The electron repulsion of 3-aminoaniline from density matrices under an energy cap

3-Aminoaniline, C₆H₈N₂, is the planar ring C(NH₂)–CH–C(NH₂)–CH–CH–CH, numbered 1 to 6 in that order, with N7 on C1 and N8 on C3. The ring atoms lie on a circle in the yz plane, with z pointing from its centre to C2 and numbers increasing from +z towards +y, and outside bonds are radial (120° angles within substituents). Its bonds, and their symmetric copies, are C1–C2 = 1.41, C3–C4 = 1.41, C4–C5 = 1.39, C1–N7 = 1.38, N–H = 1.01 and C–H = 1.09 Å. Ĥ is the Coulomb Hamiltonian of 10 π electrons (48 more are frozen) in 8 orbitals: π₁² π₂² π₃² π₄² π₅² of Hartree–Fock (RHF) in cc-pVDZ, and the 3 virtual π combinations closest to the STO-3G space. Its rounded integrals define a finite-basis problem, not the continuum one. Energies are in mEh, with totals counted from E(RHF) = −340.789 Eh. The Fock levels are π₁ −533 (18% each on C1 and C3), π₂ −481 (35% each on N7 and N8), π₃ −401 (27% on C5), π₄ −295 (48% on C2), π₅ −262 (31% each on C4 and C6), π₆ 265 (38% on C5), π₇ 282 (29% each on C1 and C3) and π₈ 490 (18% each on C1 and C3). Percentages are uncertified weights of orbitals on atoms and, below, of vectors in excitations i → a of the RHF determinant (only the largest are listed).

ψ is the lowest of 606 ¹A₁ states (in C₂v), and A is the electron repulsion, Σ1/r_ij over pairs of the 10 active electrons (in Eh). Operators are projected on these states. Enclose ⟨A⟩ in ψ by semidefinite programs over the 583 elements of the one- and two-electron density matrices, given the electron number N, the spin S and an upper bound U on the energy. Bounds are rounded outwards. Widths are taken from the printed bounds; other table entries, intermediate steps and diagnostics use unrounded values.

On the ¹A₁ states, verified factorizations give A₋ = 10 ≤ A ≤ A₊ = 13.17. Every state has ⟨O†O⟩ ≥ 0 for O ~ aa (D), a†a† (Q) and a†a (G), and ⟨O†O + OO†⟩ ≥ 0 for aaa (T1) and a†aa (T2). For O ~ a†a that keep its spin and spatial symmetry, the eigenstate ψ also obeys 13 Brillouin equations ⟨[Ĥ, O]⟩ = 0 (B) and, being the lowest, stability, ⟨[O†, [Ĥ, O]]⟩ ≥ 0 (St). So ⟨A⟩ lies between the extremes of A over all density matrices that pass these tests and have ⟨Ĥ⟩ ≤ U; no gap is needed. With U = −59.06, from full CI, verified dual solutions give these intervals, whose widths are in units of 0.0913, the distance from RHF's 10.2942 to the uncertified true 10.2029:
conditions | largest block | seconds | energy ≥ | ⟨A⟩ | width
D and occupations ≤ 2 | 21 | 0.98 | −3631 | [6.08, 10.44] | 48
DQ | 21 | 1.2 | −261 | [9.07, 10.34] | 14
DQG | 34 | 2.7 | −70 | [10.12, 10.27] | 1.6
DQG + B | 34 | 2.5 | −70 | [10.149, 10.227] | 0.85
DQG + T1 + T2 | 260 | 100 | −59.41 | [10.189, 10.215] | 0.28
DQG + T1 + T2 + B | 260 | 100 | −59.41 | [10.195, 10.209] | 0.15

B removes 48% of the DQG width. It cannot raise the energy bound, since the relaxed set is closed under orbital rotations. T1 and T2 take the distance from that bound to U from 10.94 to 0.35, for which a square-root law predicts a width of 0.15×√(0.35/10.94) ≈ 0.027; it is 0.026. Keeping occupations between 0 and 2, DQG + B gives [10.135, 10.230] without D, [10.11, 10.24] without Q and [9.15, 10.26] without G.

On states of this N and S, with the squares O†O sorted by O's spin, the DQG certificates read, with rounded multipliers, A − 10.12 ⪰ 0.00265(U − Ĥ) + squares, whose mean in ψ includes 36% from singlet G, 24% from triplet G and 20% from singlet D; and 10.27 − A ⪰ 0.00375(U − Ĥ) + squares, whose mean in ψ includes 42% from singlet G, 32% from triplet G and 11% from singlet Q. DQG's extreme one-electron density matrices (uncertified) differ most in:
element | at the minimum | in ψ | at the maximum
π₂–π₇ | −0.082 | 0.018 | 0.118
π₅–π₇ | −0.021 | 0.045 | 0.109
π₁–π₆ | −0.040 | 0.007 | 0.061
π₄–π₆ | 0.077 | 0.039 | −0.015
The minimum has |⟨[Ĥ, O]⟩| = 130 for the rotation of π₂ into π₇, and a violated doublet T2 condition, led by a†(π₇) a(π₈) a(π₄). The maximum has |⟨[Ĥ, O]⟩| = 130 for the rotation of π₂ into π₇, and a violated doublet T2 condition, led by a†(π₄) a(π₃) a(π₆).

Looser caps give these intervals, beside the extremes over genuine states under the same cap:
cap U | all ¹A₁ states (uncertified) | DQG | DQG + B | DQG + B + St
none | – | [9.98, 13.18] | [10.08, 13.10] | [10.08, 11.65]
0 (RHF) | [10.08, 10.39] | [10.04, 10.40] | [10.11, 10.31] | [10.11, 10.31]
−55.5 (CISD) | [10.165, 10.244] | [10.11, 10.28] | [10.144, 10.234] | [10.144, 10.234]
−59.06 (full CI) | [10.2007, 10.2051] | [10.12, 10.27] | [10.149, 10.227] | [10.149, 10.227]

Under the RHF cap, DQG + B gives a narrower interval than perfect knowledge of which density matrices belong to states would. With no cap, B and St leave 49% of DQG's interval, and B alone 94%. The RHF value, 10.2942, is first excluded by DQG, and DQG + T1 + T2 + B proves that correlation in this space lowers ⟨A⟩ by 0.085 to 0.100 Eh.